Ising model on the bcc lattice, with J₁, J₂, J₃, J₅ and h

The infinite bcc lattice consists of the integer points (x, y, z) with all three coordinates even or all odd, with metric R² = x² + y² + z². Each site has a spin σ = ±1, and H = Σ J σᵢσⱼ − Σ h σᵢ, counting each pair once, with couplings labelled by symmetry class.

class | R² | example | pairs per site
1 | 3 | (0,0,0) to (1,1,1) | 4
2 | 4 | (0,0,0) to (2,0,0) | 3
3 | 8 | (0,0,0) to (2,2,0) | 6
5 | 12 | (0,0,0) to (2,2,2) | 4

Bound the ground-state energy per site, E₀, for (J₁, J₂, J₃, J₅, h) = (5, −1, 2, −3, 27), (4, 1, 1, 1, 52), (3, 2, 1, −1, 14), (4, 2, 3, 2, 89) and (10, −4, 7, 10, 78).

With spatial averages M = ⟨σ⟩ and C = ⟨σᵢσⱼ⟩, the energy per site is E = 4J₁C₁ + 3J₂C₂ + 6J₃C₃ + 4J₅C₅ − hM. An inequality that holds in every state of a small cluster can be averaged over all the cluster's symmetry images. That makes it a linear constraint on these moments in any configuration, periodic or not. Below, a, b, c, … are the values on a cluster's sites, in order, and brackets give the classes of their pairs. Each step adds a constraint that the last optimum violates, and minimizes E again. The steps were picked from a wider search, with the final certificate known.

For (5, −1, 2, −3, 27), E = −27M + 20C₁ − 3C₂ + 12C₃ − 12C₅. Term by term, E ≥ −74 at the moments (M, C₁, C₂, C₃, C₅) = (1, −1, 1, −1, 1).
On the pair a (0,0,0), b (1,1,1) [in class 1], L₁ = ⟨(1−a)(1−b)⟩ = 1 − 2M + C₁ ≥ 0. It was −2 at the last optimum; now linear programming gives E ≥ −47 at (0, −1, 1, −1, 1).
On the equilateral triangle a (2,0,0), b (0,2,0), c (0,0,2) [all pairs in class 3], ⟨(a+b+c)²⟩ = 3 + 6C₃ ≥ 1, as the sum is odd, so L₂ = 1 + 3C₃ ≥ 0. It was −2; now E ≥ −39 at (0, −1, 1, −1/3, 1).
On (0,0,0), (2,2,0), (1,1,1) [ac, bc in class 1; ab in 3], (a+b+c)² ≥ 1 gives L₃ = 1 + 2C₁ + C₃ ≥ 0. It was −4/3; now E ≥ −104/3 at (1/3, −1/3, 1, −1/3, 1).
On (0,0,0), (2,2,0), (0,0,2) [ac in 2; ab in 3; bc in 5], (a+b−c)² ≥ 1 gives L₄ = 1 − C₂ + C₃ − C₅ ≥ 0. It was −4/3; now E ≥ −92/3 at (1/3, −1/3, −1/3, −1/3, 1).
On the rhombus a (1,−1,−1), b (0,0,0), c (2,0,0), d (1,1,1) [ab, ac, bd, cd in 1; bc in 2; ad in 3], ⟨(a+b+c+d−1)²⟩ = 5 − 8M + 8C₁ + 2C₂ + 2C₃ ≥ 1, so L₅ = 2 − 4M + 4C₁ + C₂ + C₃ ≥ 0. It was −4/3; now E ≥ −79/3 at (2/3, 1/3, −1/3, −1/3, 1).
On (0,0,0), (2,2,0) [in class 3], L₆ = ⟨(1−a)(1−b)⟩ = 1 − 2M + C₃ ≥ 0. It was −2/3; now E ≥ −51/2 at (1/2, 0, 0, 0, 1).
On a (1,1,−1), b (0,0,0), c (2,0,0), d (0,2,0), e (1,1,1) [ab, ac, ad, be, ce, de in 1; ae, bc, bd in 2; cd in 3], ⟨(a+b+c+d+e−2)²⟩ = 9 − 20M + 12C₁ + 6C₂ + 2C₃ ≥ 1, so L₇ = 4 − 10M + 6C₁ + 3C₂ + C₃ ≥ 0. It was −1; now E ≥ −74/3 at (1/3, −1/3, 1/3, 1/3, 1).
On a (0,0,0), b (2,0,0), c (0,2,0), d (1,−1,1), e (−1,1,1), f (1,1,1), g (0,0,2), k (2,2,2) [ad, ae, af, bd, bf, ce, cf, dg, eg, fg, fk in 1; ab, ac, ag, df, ef in 2; bc, bg, bk, cg, ck, de, gk in 3; be, cd, dk, ek in a further class 4, with R² = 11; ak in 5], ⟨(2a+b+c+d+e+f+g−k−2)²⟩ = 15 − 28M + 24C₁ + 16C₂ + 2C₃ − 4C₅ ≥ 1, so L₈ = 7 − 14M + 12C₁ + 8C₂ + C₃ − 2C₅ ≥ 0. It was −2/3; now E ≥ −97/4 at (1/4, −1/2, 1/2, 1/2, 1).
The certificate is E + 97/4 = (23/4)L₁ + (155/16)L₄ + (27/16)L₅ + (5/8)L₈ + (17/16)(1 − C₅), in which no term is negative. From above, a search of periodic cells suggests σ = −1 only at (0,0,0), (2,0,0), (0,2,0), with periods (2,2,2), (2,−2,2), (−2,2,2) (8-site cell). Per cell 24 of 32, 6 of 24, 12 of 48 and 0 of 32 pairs are antiparallel, which matches the optimum, so E₀ = −97/4.
Relative to the ordering energy (a uniformly random configuration’s energy minus this one’s), 97/4, the gap went 205%, 94%, 61%, 43%, 26%, 8.6%, 5.2%, 1.7%, 0, and dropping one constraint reopens it to 9.3% (L₁), 43% (L₄), 2.1% (L₅) or 1.7% (L₈). As C₂ = 1/2 − (1/2)L₁ + (3/8)L₄ − (5/8)L₅ + (1/4)L₈ − (7/8)(1 − C₅), any configuration within ε of E₀ has 1/2 − (14/17)ε ≤ C₂ ≤ 1/2 + (2/5)ε.

For (4, 1, 1, 1, 52), E = −52M + 16C₁ + 3C₂ + 6C₃ + 4C₅. With L₁ to L₈, E ≥ −35 at (1, 1, −1/3, 1, −1).
On (0,0,0), (2,2,2) [in class 5], L₉ = ⟨(1−a)(1−b)⟩ = 1 − 2M + C₅ ≥ 0. It was −2; now E ≥ −27 at (1, 1, −1/3, 1, 1).
On (0,0,0), (2,0,0) [in class 2], L₁₀ = ⟨(1−a)(1−b)⟩ = 1 − 2M + C₂ ≥ 0. It was −4/3; now E ≥ −127/5 at (3/5, 1/5, 1/5, 1/5, 1/5).
On a (0,0,0), b (2,0,0), c (0,2,0), d (2,2,0), e (1,1,1), f (0,0,2), g (2,0,2), k (0,2,2) [ae, be, ce, de, ef, eg, ek in 1; ab, ac, af, bd, bg, cd, ck, fg, fk in 2; ad, ag, ak, bc, bf, cf, dg, dk, gk in 3; bk, cg, df in 5], ⟨(a+b+c+d+e+f+g+k−5)²⟩ = 33 − 80M + 14C₁ + 18C₂ + 18C₃ + 6C₅ ≥ 1, so L₁₁ = 16 − 40M + 7C₁ + 9C₂ + 9C₃ + 3C₅ ≥ 0. It was −12/5; now E ≥ −173/7 at (3/7, −1/7, 3/7, −1/7, −1/7).
On the regular tetrahedron a (0,0,0), b (2,2,0), c (2,0,2), d (0,2,2) [all pairs in class 3], ⟨(a+b+c+d−1)²⟩ = 5 − 8M + 12C₃ ≥ 1, so L₁₂ = 1 − 2M + 3C₃ ≥ 0. It was −2/7; now E ≥ −74/3 at (1/2, 0, 4/9, 0, 0).
On the tetrahedron a (0,0,0), b (2,0,0), c (0,2,0), d (0,0,2) [ab, ac, ad in 2; bc, bd, cd in 3], ⟨(b+c+d−a−1)²⟩ = 5 − 4M − 6C₂ + 6C₃ ≥ 1, so L₁₃ = 2 − 2M − 3C₂ + 3C₃ ≥ 0. It was −1/3; now E ≥ −123/5 at (3/5, 1/5, 7/15, 1/5, 1/5).
The certificate is E + 123/5 = (66/5)L₁ + (9/5)L₆ + (14/5)L₉ + (2/5)L₁₁ + (1/5)L₁₃. Take σ = −1 only where 2x + z ≡ 0 mod 5 (5-site cell). Per cell 8 of 20, 4 of 15, 12 of 30 and 8 of 20 pairs are antiparallel, which matches the optimum, so E₀ = −123/5.
Relative to the ordering energy, 123/5, the gap went 42%, 9.8%, 3.3%, 0.46%, 0.27%, 0, and dropping one constraint reopens it to 35% (L₁), 0.89% (L₆), 20% (L₉), 3.3% (L₁₁) or 0.27% (L₁₃). The simpler choice of σ = +1 everywhere has moments (1, 1, 1, 1, 1), so the certificate's nonzero term is L₁₁ = 4, and it lies (2/5)·4 = 8/5 above the lower bound.

For (3, 2, 1, −1, 14), E = −14M + 12C₁ + 6C₂ + 6C₃ − 4C₅. With L₁ to L₁₃, E ≥ −10 at (0, −1/3, −2/15, −1/3, 4/5).
On a (1,1,−1), b (0,0,0), c (2,0,0), d (0,2,0), e (1,−1,1), f (−1,1,1), g (1,1,1), k (0,0,2), l (2,2,2) [ab, ac, ad, be, bf, bg, ce, cg, df, dg, ek, fk, gk, gl in 1; ag, bc, bd, bk, eg, fg in 2; ae, af, cd, ck, cl, dk, dl, ef, kl in 3; ak, al, cf, de, el, fl in 4; bl in 5], ⟨(a+2b+c+d+e+f+g+k−l−1)²⟩ = 13 − 16M + 32C₁ + 18C₂ + 6C₃ − 4C₅ ≥ 1, so L₁₄ = 6 − 8M + 16C₁ + 9C₂ + 3C₃ − 2C₅ ≥ 0. It was −47/15; now E ≥ −19/2 at (1/4, 0, −1/6, −1/6, 1).
The certificate is E + 19/2 = (27/16)L₄ + (3/4)L₈ + L₁₂ + (3/16)L₁₄ + (7/16)(1 − C₅). Take σ = −1 only at (0,0,0), (1,1,1), (1,3,1), with periods (2,2,2), (2,−2,2), (−2,2,2) (8-site cell). Per cell 16 of 32, 14 of 24, 28 of 48 and 0 of 32 pairs are antiparallel, which matches the optimum, so E₀ = −19/2.
Relative to the ordering energy, 19/2, the gap went 5.3%, 0, and dropping one constraint reopens it to 7.1% (L₄), 7.2% (L₈), 5.3% (L₁₂) or 5.3% (L₁₄). As C₁ = (9/16)L₄ − (1/4)L₁₂ + (1/16)L₁₄ − (11/16)(1 − C₅), any configuration within ε of E₀ has −(11/7)ε ≤ C₁ ≤ (1/3)ε.

For (4, 2, 3, 2, 89), E = −89M + 16C₁ + 6C₂ + 18C₃ + 8C₅. With L₁ to L₁₄, E ≥ −171/4 at (3/4, 1/2, 1/2, 1/2, 1/2).
On a (0,0,0), b (2,0,0), c (0,2,0), d (2,2,0), e (1,1,1), f (0,0,2), g (2,0,2), k (0,2,2), l (2,2,2) [ae, be, ce, de, ef, eg, ek, el in 1; ab, ac, af, bd, bg, cd, ck, dl, fg, fk, gl, kl in 2; ad, ag, ak, bc, bf, bl, cf, cl, dg, dk, fl, gk in 3; al, bk, cg, df in 5], ⟨(a+b+c+d+e+f+g+k+l−6)²⟩ = 45 − 108M + 16C₁ + 24C₂ + 24C₃ + 8C₅ ≥ 1, so L₁₅ = 11 − 27M + 4C₁ + 6C₂ + 6C₃ + 2C₅ ≥ 0. It was −1/4; now E ≥ −383/9 at (7/9, 5/9, 5/9, 5/9, 5/9).
The certificate is E + 383/9 = (116/9)L₁ + (40/3)L₆ + (58/9)L₉ + (4/3)L₁₀ + (7/9)L₁₅. Take σ = −1 only where 4x − y + 2z ≡ 0 mod 9 (9-site cell). Per cell 8 of 36, 6 of 27, 12 of 54 and 8 of 36 pairs are antiparallel, which matches the optimum, so E₀ = −383/9.
Relative to the ordering energy, 383/9, the gap went 0.46%, 0, and dropping one constraint reopens it to 17% (L₁), 3.2% (L₆), 20% (L₉), 1.0% (L₁₀) or 0.46% (L₁₅). For general couplings the multipliers are (4J₁ − 24J₂ − 48J₃ − 32J₅ + 4h)/9 on L₁, (2h − 16J₁ − 12J₂ − 6J₃ − 16J₅)/3 on L₆, (20J₅ + 2h − 16J₁ − 12J₂ − 24J₃)/9 on L₉, (2h − 16J₁ − 3J₂ − 24J₃ − 16J₅)/3 on L₁₀ and (8J₁ + 6J₂ + 12J₃ + 8J₅ − h)/9 on L₁₅. Varying h alone, the proof holds for 87 ≤ h ≤ 96. Below 87 the structure is beaten by σ = −1 only where 2x + z ≡ 0 mod 5 (5-site cell), with moments (3/5, 1/5, 7/15, 1/5, 1/5). Above 96 it is beaten by σ = +1 everywhere, with moments (1, 1, 1, 1, 1).

For (10, −4, 7, 10, 78), E = −78M + 40C₁ − 12C₂ + 42C₃ + 40C₅. With L₁ to L₁₅, E ≥ −214/3 at (0, −1/3, 1/3, −1/3, −1).
On (0,0,0), (1,1,1), (2,2,2) [ab, bc in 1; ac in 5], (a+b+c)² ≥ 1 gives L₁₆ = 1 + 2C₁ + C₅ ≥ 0. It was −2/3; now E ≥ −668/11 at (3/11, −3/11, 1/3, −5/33, −5/11).
On a (−1,−1,−1), b (1,1,−1), c (0,0,0), d (2,0,0), e (0,2,0), f (1,−1,1), g (−1,1,1), k (0,0,2), add these lines, whose means follow the arrows:
  −(b + d + e + f + g + k) → −6M
  ac + bd + be + df + eg + fk + gk → 7C₁
  −(cd + ce + ck) → −3C₂
  2(de + dk + ek) + bf + bg + fg → 9C₃
  bk + dg + ef − (ad + ae + ak) → 0, in class 4
Over 2⁸ states the least sum is −5, so L₁₇ = 5 − 6M + 7C₁ − 3C₂ + 9C₃ ≥ 0. It was −10/11; now E ≥ −416/7 at (1/7, −1/7, 1/3, −5/21, −5/7).
The certificate is E + 416/7 = 25L₉ + (50/7)L₁₂ + (18/7)L₁₃ + 15L₁₆ + (10/7)L₁₇. Take σ = −1 only at (1,1,−1), (0,0,0), (0,0,2), (1,1,3), (3,1,3), (0,0,6), with periods (0,2,0), (4,0,0), (1,1,7) (14-site cell). Per cell 32 of 56, 14 of 42, 52 of 84 and 48 of 56 pairs are antiparallel, which matches the optimum, so E₀ = −416/7.
Relative to the ordering energy, 416/7, the gap went 20%, 2.2%, 0, and dropping one constraint reopens it to 30% (L₉), 2.2% (L₁₂), 4.3% (L₁₃), 11% (L₁₆) or 2.2% (L₁₇). For general couplings the multipliers are (h − 4J₃)/2 on L₉, (7J₂ + 22J₃ + 16J₅ − 8J₁ − 2h)/7 on L₁₂, (4J₃ + 8J₅ − 4J₁ − 7J₂ − h)/7 on L₁₃, (4J₃ + 8J₅ − h)/2 on L₁₆ and (4J₁ − 4J₃ − 8J₅ + h)/7 on L₁₇. Varying J₂ alone, the proof holds for −78/7 ≤ J₂ ≤ −10/7. Below −78/7 the structure is beaten by σ = −1 only where z ≡ 0 mod 3 (3-site cell, C11b order), with moments (1/3, −1/3, 5/9, 1/9, −1/3).

The searches whose results were kept took 2 s.